Building the Kantorovich potential of four electrons on 13 sites of a square lattice

A finite lattice model has four electrons, at most two per site. The sites are A (2,0), B (3,0), C (1,1), D (2,1), E (3,1), F (0,2), G (1,2), H (2,2), J (3,2), K (1,3), L (2,3), M (3,3), P (2,4):

      A B
    C D E
  F G H J
    K L M
      P

The screened pair energy 100 exp(−r/2)/r is rounded to w = 61, 35, 18, 15, 9, 7, 7, 5, 3, 3 at squared distances r² = 1, 2, 4, 5, 8, 9, 10, 13, 16, 17. A pair on one site has w = 90. The mean occupations are ρ = A 0.1, B 0.1, C 0.1, D 0.2, E 0.2, F 0.2, G 0.2, H 0.3, J 0.4, K 0.3, L 0.5, M 0.6, P 0.8. A plan is a mixture of configurations (lists of occupied sites) with these means, and V is the least mean repulsion of any plan. No quantum state with these occupations has less.

The pair energies are
   A  B  C  D  E  F  G  H  J  K  L  M  P
A 90 61 35 61 35  9 15 18 15  7  7  7  3
B    90 15 35 61  5  9 15 18  5  7  7  3
C       90 61 18 35 61 35 15 18 15  9  7
D          90 61 15 35 61 35 15 18 15  7
E             90  7 15 35 61  9 15 18  7
F                90 61 18  7 35 15  7  9
G                   90 61 18 61 35 15 15
H                      90 61 35 61 35 18
J                         90 15 35 61 15
K                            90 61 18 35
L                               90 61 61
M                                  90 35
P                                     90

Given any potential u on the sites, call a configuration's repulsion minus its sum of u its net energy. If c is the lowest of the 1651 net energies, averaging gives V ≥ c + Σ u_i ρ_i. Start from the Hartree potential Σ_j w_ij ρ_j, rounded: u = A 66, B 62, C 89, D 116, E 108, F 77, G 131, H 170, J 154, K 140, L 201, M 166, P 154. The lowest is GJLP, with c = 179 − 131 − 154 − 201 − 154 = −461, so V ≥ −461 + 586 = 125.

If every lowest configuration has at most k electrons in a set S, but ρ(S) > k, raising u on S by δ gains δ(ρ(S) − k), until a fuller configuration ties. Each step scans many sets for an S with a large gain. It lists the configurations that are lowest, then one that ties with them soonest and its present net energy.
1. S = ABCFM has ρ = 1.1 but gets none from GJLP. EGMP has 1 there, at 105 − 108 − 131 − 166 − 154 = −454, so δ = 7. Now u = (73, 69, 96, 116, 108, 84, 131, 170, 154, 140, 201, 173, 154), c = −461, V ≥ 132.7.
2. S = ABEFKL has ρ = 1.4 but gets 1 from EGMP, GJLP, HKMP. EGLM has 2 there, at 159 − 108 − 131 − 201 − 173 = −454, so δ = 7. Now u = (80, 76, 96, 116, 115, 91, 131, 170, 154, 147, 208, 173, 154), c = −468, V ≥ 135.5.
3. S = ABCDEHJ has ρ = 1.4 but gets 1 from EGLM, EGMP, GJLP, HKMP. CJLP has 2 there, at 148 − 96 − 154 − 208 − 154 = −464, so δ = 4. Now u = (84, 80, 100, 120, 119, 91, 131, 174, 158, 147, 208, 173, 154), c = −472, V ≥ 137.1.
4. S = ABD has ρ = 0.4 but gets none from CJLP, EGLM, EGMP, EHMP, GJLP, HKMP. AHMP has 1 there, at 116 − 84 − 174 − 173 − 154 = −469, so δ = 3. Now u = (87, 83, 100, 123, 119, 91, 131, 174, 158, 147, 208, 173, 154), c = −472, V ≥ 138.3.
5. S = ABCDEFGHJK has ρ = 2.1 but gets 2 from AHMP, AJLL, CJLP, DJLP, DKMP, EGLM, EGMP, EHMP, GJLP, HKMP. EHKM has 3 there, at 150 − 119 − 174 − 147 − 173 = −463, so δ = 9. Now u = (96, 92, 109, 132, 128, 100, 140, 183, 167, 156, 208, 173, 154), c = −490, V ≥ 139.2.
6. S = F has ρ = 0.2 but gets none from AHMP, AJLL, CJLP, DJLP, DKMP, EGLM, EGMP, EHKM, EHMP, GJLP, HKMP. FHMP has 1 there, at 122 − 100 − 183 − 173 − 154 = −488, so δ = 2. Now u = (96, 92, 109, 132, 128, 102, 140, 183, 167, 156, 208, 173, 154), c = −490, V ≥ 139.6.
7. S = B has ρ = 0.1 but gets none from AHMP, AJLL, CJLP, DJLP, DKMP, EGLM, EGMP, EHKM, EHMP, FHMP, GJLP, HKMP. BHKM has 1 there, at 115 − 92 − 183 − 156 − 173 = −489, so δ = 1. Now u = (96, 93, 109, 132, 128, 102, 140, 183, 167, 156, 208, 173, 154), c = −490, V ≥ 139.7.
8. S = ABEFJKP has ρ = 2.1 but gets at most 2 from AHMP, AJLL, BHKM, BHMP, CJLP, DJLP, DKMP, EGLM, EGMP, EHKM, EHMP, FHMP, GJLP, HKMP. AJLP has 3 there, at 136 − 96 − 167 − 208 − 154 = −489, so δ = 1. Now u = (97, 94, 109, 132, 129, 103, 140, 183, 168, 157, 208, 173, 155), c = −492, V ≥ 139.8.

The lowest configurations can now be mixed into ρ, and such a plan attains the bound:
probability | configuration | repulsion | sum of u
0.2 | FHMP | 18 + 7 + 9 + 35 + 18 + 35 = 122 | 614
0.1 | AJLL | 15 + 7 + 7 + 35 + 35 + 90 = 189 | 681
0.1 | BHKM | 15 + 5 + 7 + 35 + 35 + 18 = 115 | 607
0.1 | CJLP | 15 + 15 + 7 + 35 + 15 + 61 = 148 | 640
0.1 | DJLP | 35 + 18 + 7 + 35 + 15 + 61 = 171 | 663
0.1 | DKMP | 15 + 15 + 7 + 18 + 35 + 35 = 125 | 617
0.1 | EGMP | 15 + 18 + 7 + 15 + 15 + 35 = 105 | 597
0.1 | EKMP | 9 + 18 + 7 + 18 + 35 + 35 = 122 | 614
0.1 | GJLP | 18 + 35 + 15 + 35 + 15 + 61 = 179 | 671
Hence V = 0.2·122 + 0.1·189 + 0.1·115 + 0.1·148 + 0.1·171 + 0.1·125 + 0.1·105 + 0.1·122 + 0.1·179 = 139.8, which is 153.13 below the mean field, ½Σ_ij w_ij ρ_i ρ_j = 292.93. Relative to that 153.13, the gap was 9.7% initially, 2.8% after step 2, 0.98% after step 4, 0.13% after step 6 and 0.065% after step 7.

Since c doesn't depend on ρ, the same u is a tangent bound for every other density:
charge moved | tangent bound | exact | an optimal plan
0.1 from D to K | 139.8 + 0.1·25 = 142.3 | 142.3 | 0.2 EKMP + 0.2 FHMP + 0.2 GJLP + 0.1 AJLL + 0.1 BHKM + 0.1 CJLP + 0.1 DKMP
0.2 from P to F | 139.8 − 0.2·52 = 129.4 | 130.2 | 0.15 DKMP + 0.15 FHMP + 0.1 AFJL + 0.1 BHKM + 0.1 CJLP + 0.1 EGLM + 0.1 FJLP + 0.05 DFJL + 0.05 EGMP + 0.05 EHKM + 0.05 GJLP
0.4 from L to B | 139.8 − 0.4·114 = 94.2 | 99.9 | 0.3 BHMP + 0.1 AJKP + 0.1 BFJL + 0.1 BGJP + 0.1 CEKM + 0.1 DFMP + 0.1 DJKP + 0.1 EGMP
0.6 from M to P | 139.8 − 0.6·18 = 129 | 156.6 | 0.2 EGLP + 0.1 AHPP + 0.1 BHPP + 0.1 CJLP + 0.1 DFLP + 0.1 DJKP + 0.1 FJLP + 0.1 HKPP + 0.1 JKPP